Adsorbed layer on the rectangular lattice, with a hard core, V₇, V₇′, V₈ and V₉

The infinite rectangular lattice consists of the integer points (x, y), with metric R² = x² + 2y². Each site has an occupation n = 0 or 1, and H = Σ V nᵢnⱼ, counting each pair once, with couplings labelled by symmetry class. No two particles may form a pair of class 1, 2, 3, 4, 5 or 6. The particles model adatoms on the hollow sites of an fcc(110) face, ignoring any lower symmetry of the substrate.

class | R² | example | pairs per site
1 | 1 | (0,0) to (1,0) | 1
2 | 2 | (0,0) to (0,1) | 1
3 | 3 | (0,0) to (1,1) | 2
4 | 4 | (0,0) to (2,0) | 1
5 | 6 | (0,0) to (2,1) | 2
6 | 8 | (0,0) to (0,2) | 1
7 | 9 | (0,0) to (1,2) | 2
7′ | 9 | (0,0) to (3,0) | 1
8 | 11 | (0,0) to (3,1) | 2
9 | 12 | (0,0) to (2,2) | 2

Bound the least energy per site E₀ at each coverage θ from 0 to close packing, for (V₇, V₇′, V₈, V₉) = (−2, 2, 1, 1), (5, 2, −4, 2), (6, −2, −3, 3), (4, 4, 1, 1), (20, 20, 3, 4), (3, 1, 2, 1), (8, 4, 4, 5), (8, 6, 5, 2) and (3, 1, 2, 3).

With spatial averages θ = ⟨n⟩ and P = ⟨nᵢnⱼ⟩, the energy per site is E = 2V₇P₇ + V₇′P₇′ + 2V₈P₈ + 2V₉P₉. An inequality that holds in every state of a small cluster can be averaged over all the cluster's symmetry images. That makes it a linear constraint on these moments in any configuration, periodic or not. Below, a, b, c, … are the values on a cluster's sites, in order, and brackets give the classes of their pairs. Coexisting domains of two structures attain the chord between their points (θ, E). Kanamori's method proves a chord to be E₀ by writing E minus the chord as a sum of nonnegative terms.

For (−2, 2, 1, 1), E = −4P₇ + 2P₇′ + 2P₈ + 2P₉. A search of periodic cells suggests these structures, with moments (θ, P₇, P₇′, P₈, P₉):
I: the empty lattice; (0, 0, 0, 0, 0); E = 0
II: particles only where 2x − y ≡ 0 mod 8 (8-site cell); (1/8, 1/16, 0, 0, 0); E = −1/4
III: particles only where 2x − y ≡ 0 mod 7 (7-site cell); (1/7, 1/14, 0, 1/14, 0); E = −1/7
IV: particles only where 2x − y ≡ 0 mod 6 (6-site cell); (1/6, 1/12, 1/6, 0, 1/12); E = 1/6

On the triangle a (0,0), b (2,0), c (1,2) [ab excluded; ac, bc in class 7], the integer N = a+b−c has ⟨N⟩ = θ and ⟨N²⟩ = 3θ − 4P₇, so N(N−1) ≥ 0 gives L₁ = θ − 2P₇ ≥ 0.
Chord I–II is exact, as E + 2θ = 2L₁ + 2P₇′ + 2P₈ + 2P₉ ≥ 0.
On the 8-site cluster a (−1,0), b (0,0), c (1,0), d (2,0), e (−1,1), f (0,1), g (1,1), k (2,1) [ab, ac, ae, af, ag, bc, bd, be, bf, bg, bk, cd, ce, cf, cg, ck, df, dg, dk, ef, eg, fg, fk, gk excluded; ad, ek in 7′; ak, de in 8], N = a+b+c+d+e+f+g+k has ⟨N⟩ = 8θ and ⟨N²⟩ = 8θ + 4P₇′ + 4P₈, so (N−1)(N−2) ≥ 0 gives L₂ = 1 − 8θ + 2P₇′ + 2P₈ ≥ 0.
Chord II–III is exact, as E − (6θ − 1) = 2L₁ + L₂ + 2P₉ ≥ 0.
On a (0,0), b (3,0), c (0,1), d (2,2) [ac, cd excluded; bd in 7; ab in 7′; bc in 8; ad in 9], N = a−b+c+d has ⟨N⟩ = 2θ and ⟨N²⟩ = 4θ − 2P₇ − 2P₇′ − 2P₈ + 2P₉, so N(N−1) ≥ 0 gives L₃ = θ − P₇ − P₇′ − P₈ + P₉ ≥ 0.
Chord III–IV is exact, as E − (13θ − 2) = L₁ + 2L₂ + 2L₃ ≥ 0.
On (0,0), (3,0), (0,1) [ac excluded; ab in 7′; bc in 8], (a−b+c)(a−b+c−1) ≥ 0 gives L₄ = θ − P₇′ − P₈ ≥ 0.
Also 1/6 − θ = (1/6)L₂ + (1/3)L₄, so IV is close-packed.

So at chemical potential μ the ground state has θ = 1/8 for −2 < μ < 6 and θ = 1/7 for 6 < μ < 13. A linear program at fixed θ also bounds E₀, starting from the range that the one-site moment leaves each term alone (Fréchet's inequalities). The table gives its bound at the θ of II, III and IV as larger clusters are admitted, and the worst gap there, relative to |E| = 1/4 of II.

θ | 1/8 | 1/7 | 1/6 | gap
each term alone (Fréchet) | −1/2 | −4/7 | −2/3 | 333%
plus L on ≤ 3 sites | −1/4 | −2/7 | −1/3 | 200%
plus L on ≤ 4 sites | −1/4 | −2/7 | −1/3 | 200%
plus L on ≤ 8 sites | −1/4 | −1/7 | 1/6 | 0

For (5, 2, −4, 2), E = 10P₇ + 2P₇′ − 8P₈ + 4P₉. The candidates are:
I: θ = 0, E = 0
V: particles only where x − 3y ≡ 0 mod 9 (9-site cell); (1/9, 0, 0, 1/18, 0); E = −4/9
VI: particles only where 3x − y ≡ 0 mod 8 (8-site cell); (1/8, 0, 0, 1/16, 1/16); E = −1/4
III: θ = 1/7, E = 1/7
IV: θ = 1/6, E = 3/2

On (0,0), (3,1), (0,2) [ac excluded; ab, bc in 8], (a−b+c)(a−b+c−1) ≥ 0 gives L₅ = θ − 2P₈ ≥ 0.
Chord I–V is exact, as E + 4θ = 4L₅ + 10P₇ + 2P₇′ + 4P₉ ≥ 0.
On a (0,0), b (1,0), c (2,0), d (0,1), e (1,1), f (2,1), g (0,2), k (1,2), l (2,2) [ab, ac, ad, ae, af, ag, bc, bd, be, bf, bk, cd, ce, cf, cl, de, df, dg, dk, dl, ef, eg, ek, el, fg, fk, fl, gk, gl, kl excluded; ak, bg, bl, ck in 7; al, cg in 9], N = a+b+c+d+e+f+g+k+l has ⟨N⟩ = 9θ and ⟨N²⟩ = 9θ + 8P₇ + 4P₉, so (N−1)(N−2) ≥ 0 gives L₆ = 1 − 9θ + 4P₇ + 2P₉ ≥ 0.
Chord V–VI is exact, as E − (14θ − 2) = 4L₅ + 2L₆ + 2P₇ + 2P₇′ ≥ 0.
On a (0,0), b (1,0), c (−1,1), d (2,2) [ab, ac, bc excluded; bd in 7; cd in 8; ad in 9], N = a+b+c−d has ⟨N⟩ = 2θ and ⟨N²⟩ = 4θ − 2P₇ − 2P₈ − 2P₉, so N(N−1) ≥ 0 gives L₇ = θ − P₇ − P₈ − P₉ ≥ 0.
Chord VI–III is exact, as E − (22θ − 3) = 3L₅ + 3L₆ + 2L₇ + 2P₇′ ≥ 0.
Chord III–IV is exact, as E − (57θ − 8) = 4L₁ + L₂ + 7L₆ + 10L₇ ≥ 0.
So θ = 1/9 for −4 < μ < 14, θ = 1/8 for 14 < μ < 22 and θ = 1/7 for 22 < μ < 57. At θ = 1/6 the linear program's bound, with Fréchet's inequalities always kept, drops from 3/2 to 7/6 without L₂, −1/2 without L₆ and 7/12 without L₇. No other single L matters there.

For (6, −2, −3, 3), E = 12P₇ − 2P₇′ − 6P₈ + 6P₉. The candidates are:
I: θ = 0, E = 0
V: θ = 1/9, E = −1/3
III: θ = 1/7, E = 3/7
IV: θ = 1/6, E = 7/6

On a (0,−1), b (0,0), c (3,0), d (0,1) [ab, ad, bd excluded; bc in 7′; ac, cd in 8], N = a+b−c+d has ⟨N⟩ = 2θ and ⟨N²⟩ = 4θ − 2P₇′ − 4P₈, so N(N−1) ≥ 0 gives L₈ = θ − P₇′ − 2P₈ ≥ 0.
Chord I–V is exact, as E + 3θ = 3L₈ + 12P₇ + P₇′ + 6P₉ ≥ 0.
Chord V–III is exact, as E − (24θ − 3) = 3L₆ + 3L₈ + P₇′ ≥ 0.
Chord III–IV is exact, as E − (31θ − 4) = L₁ + 4L₆ + 2L₇ + 2L₈ ≥ 0.
So θ = 1/9 for −3 < μ < 24 and θ = 1/7 for 24 < μ < 31. At θ = 1/6 the linear program's bound drops from 7/6 to −1/3 without L₆. No other single L matters there.

For (4, 4, 1, 1), E = 8P₇ + 4P₇′ + 2P₈ + 2P₉. The candidates are:
I: θ = 0, E = 0
VII: particles only where 3x − y ≡ 0 mod 11 (11-site cell); (1/11, 0, 0, 0, 0); E = 0
V: θ = 1/9, E = 1/9
VIII: particles only at (0,0), with periods (2,2), (2,−2) (8-site cell); (1/8, 0, 0, 0, 1/8); E = 1/4
III: θ = 1/7, E = 5/7
IV: θ = 1/6, E = 3/2

Chord I–VII is exact, as E = 8P₇ + 4P₇′ + 2P₈ + 2P₉ ≥ 0.
On a (−1,0), b (0,0), c (1,0), d (2,0), e (3,0), f (−1,1), g (0,1), k (1,1), l (2,1), m (3,1), o (0,2), p (1,2), r (2,2), add these lines, whose means follow the arrows:
  −(b + c + d + f + g + k + l + m + o + p + r) → −11θ
  ao + bp + co + cr + dp + er → 6P₇
  fl + gm → 2P₇′
  bm + df + fr + mo → 4P₈
  ap + br + do → 3P₉
  fm − ae → 0, in a further class 10, with R² = 16
Over 49 allowed states the least sum is −1, so L₉ = 1 − 11θ + 6P₇ + 2P₇′ + 4P₈ + 3P₉ ≥ 0.
Chord VII–V is exact, as E − ((11/2)θ − 1/2) = (1/2)L₉ + 5P₇ + 3P₇′ + (1/2)P₉ ≥ 0.
On a (0,0), b (1,0), c (2,0), d (−1,1), e (0,1), f (1,1), g (2,1), k (0,2), l (1,2), m (2,2) [ab, ac, ad, ae, af, ag, ak, bc, bd, be, bf, bg, bl, ce, cf, cg, cm, de, df, dk, dl, ef, eg, ek, el, em, fg, fk, fl, fm, gk, gl, gm, kl, km, lm excluded; al, bk, bm, cl in 7; dg in 7′; cd, dm in 8; am, ck in 9], N = a+b+c+d+e+f+g+k+l+m has ⟨N⟩ = 10θ and ⟨N²⟩ = 10θ + 8P₇ + 2P₇′ + 4P₈ + 4P₉, so (N−1)(N−2) ≥ 0 gives L₁₀ = 1 − 10θ + 4P₇ + P₇′ + 2P₈ + 2P₉ ≥ 0.
Chord V–VIII is exact, as E − (10θ − 1) = L₁₀ + 4P₇ + 3P₇′ ≥ 0.
Chord VIII–III is exact, as E − (26θ − 3) = 4L₇ + 3L₁₀ + P₇′ ≥ 0.
Chord III–IV is exact, as E − (33θ − 4) = L₂ + L₆ + 4L₇ + 2L₁₀ ≥ 0.
So θ = 1/11 for 0 < μ < 11/2, θ = 1/9 for 11/2 < μ < 10, θ = 1/8 for 10 < μ < 26 and θ = 1/7 for 26 < μ < 33. At θ = 1/6 the linear program's bound drops from 3/2 to 4/3 without L₇. No other single L matters there.

For (20, 20, 3, 4), E = 40P₇ + 20P₇′ + 6P₈ + 8P₉. The candidates are:
I: θ = 0, E = 0
VII: θ = 1/11, E = 0
V: θ = 1/9, E = 1/3
VI: θ = 1/8, E = 7/8
III: θ = 1/7, E = 23/7
IV: θ = 1/6, E = 22/3

Chord I–VII is exact, as E = 40P₇ + 20P₇′ + 6P₈ + 8P₉ ≥ 0.
Chord VII–V is exact, as E − ((33/2)θ − 3/2) = (3/2)L₉ + 31P₇ + 17P₇′ + (7/2)P₉ ≥ 0.
Chord V–VI is exact, as E − (39θ − 4) = L₆ + 3L₁₀ + 24P₇ + 17P₇′ ≥ 0.
Chord VI–III is exact, as E − (135θ − 16) = L₆ + 24L₇ + 15L₁₀ + 5P₇′ ≥ 0.
Chord III–IV is exact, as E − (170θ − 21) = 5L₂ + 6L₆ + 24L₇ + 10L₁₀ ≥ 0.
So θ = 1/11 for 0 < μ < 33/2, θ = 1/9 for 33/2 < μ < 39, θ = 1/8 for 39 < μ < 135 and θ = 1/7 for 135 < μ < 170. At θ = 1/6 the linear program's bound drops from 22/3 to 19/3 without L₇. No other single L matters there.

For (3, 1, 2, 1), E = 6P₇ + P₇′ + 4P₈ + 2P₉. The candidates are:
I: θ = 0, E = 0
VII: θ = 1/11, E = 0
IX: particles only at (0,0), with periods (3,0), (0,3) (9-site cell); (1/9, 0, 1/9, 0, 0); E = 1/9
VIII: θ = 1/8, E = 1/4
IV: θ = 1/6, E = 5/6

Chord I–VII is exact, as E = 6P₇ + P₇′ + 4P₈ + 2P₉ ≥ 0.
Chord VII–IX is exact, as E − ((11/2)θ − 1/2) = (1/2)L₉ + 3P₇ + 2P₈ + (1/2)P₉ ≥ 0.
Chord IX–VIII is exact, as E − (10θ − 1) = L₁₀ + 2P₇ + 2P₈ ≥ 0.
On (0,0), (3,0), (1,2) [ac in 7; ab in 7′; bc in 9], (a−b+c)(a−b+c−1) ≥ 0 gives L₁₁ = θ + P₇ − P₇′ − P₉ ≥ 0.
Chord VIII–IV is exact, as E − (14θ − 3/2) = (1/6)L₂ + (4/3)L₁₀ + (2/3)L₁₁ + P₈ ≥ 0.
So θ = 1/11 for 0 < μ < 11/2, θ = 1/9 for 11/2 < μ < 10 and θ = 1/8 for 10 < μ < 14.

For (8, 4, 4, 5), E = 16P₇ + 4P₇′ + 8P₈ + 10P₉. The candidates are:
I: θ = 0, E = 0
VII: θ = 1/11, E = 0
V: θ = 1/9, E = 4/9
III: θ = 1/7, E = 12/7
IV: θ = 1/6, E = 17/6

Chord I–VII is exact, as E = 16P₇ + 4P₇′ + 8P₈ + 10P₉ ≥ 0.
Chord VII–V is exact, as E − (22θ − 2) = 2L₉ + 4P₇ + 4P₉ ≥ 0.
Chord V–III is exact, as E − (40θ − 4) = 4L₁₀ + 2P₉ ≥ 0.
Chord III–IV is exact, as E − (47θ − 5) = 2L₁ + L₆ + 4L₁₀ ≥ 0.
So θ = 1/11 for 0 < μ < 22, θ = 1/9 for 22 < μ < 40 and θ = 1/7 for 40 < μ < 47.

For (8, 6, 5, 2), E = 16P₇ + 6P₇′ + 10P₈ + 4P₉. The candidates are:
I: θ = 0, E = 0
VII: θ = 1/11, E = 0
VIII: θ = 1/8, E = 1/2
IV: θ = 1/6, E = 8/3

Chord I–VII is exact, as E = 16P₇ + 6P₇′ + 10P₈ + 4P₉ ≥ 0.
Chord VII–VIII is exact, as E − ((44/3)θ − 4/3) = (4/3)L₉ + 8P₇ + (10/3)P₇′ + (14/3)P₈ ≥ 0.
Chord VIII–IV is exact, as E − (52θ − 6) = 2L₂ + 2L₇ + 4L₁₀ + 2L₁₁ ≥ 0.
So θ = 1/11 for 0 < μ < 44/3 and θ = 1/8 for 44/3 < μ < 52.

For (3, 1, 2, 3), E = 6P₇ + P₇′ + 4P₈ + 6P₉. The candidates are:
I: θ = 0, E = 0
VII: θ = 1/11, E = 0
IX: θ = 1/9, E = 1/9
IV: θ = 1/6, E = 7/6

Chord I–VII is exact, as E = 6P₇ + P₇′ + 4P₈ + 6P₉ ≥ 0.
Chord VII–IX is exact, as E − ((11/2)θ − 1/2) = (1/2)L₉ + 3P₇ + 2P₈ + (9/2)P₉ ≥ 0.
On a (−1,0), b (0,0), c (1,0), d (2,0), e (3,0), f (−1,1), g (0,1), k (1,1), l (2,1), m (3,1), o (−1,2), p (0,2), r (1,2), s (2,2), add:
  e − (b + c + d + f + g + k + l + m + p + r) → −9θ
  br + cp + dr − es → 2P₇
  fl + gm − (be + os) → 0, in class 7′
  bm + df + mp − eg → 2P₈
  2bs + co + dp → 4P₉
  fm − ae → 0, in class 10
Over 63 allowed states the least sum is −1, so L₁₂ = 1 − 9θ + 2P₇ + 2P₈ + 4P₉ ≥ 0.
Chord IX–IV is exact, as E − (19θ − 2) = L₁₀ + L₁₂ ≥ 0.
So θ = 1/11 for 0 < μ < 11/2 and θ = 1/9 for 11/2 < μ < 19.

The searches whose results were kept took 0.2 s, with candidate clusters and inequalities already listed.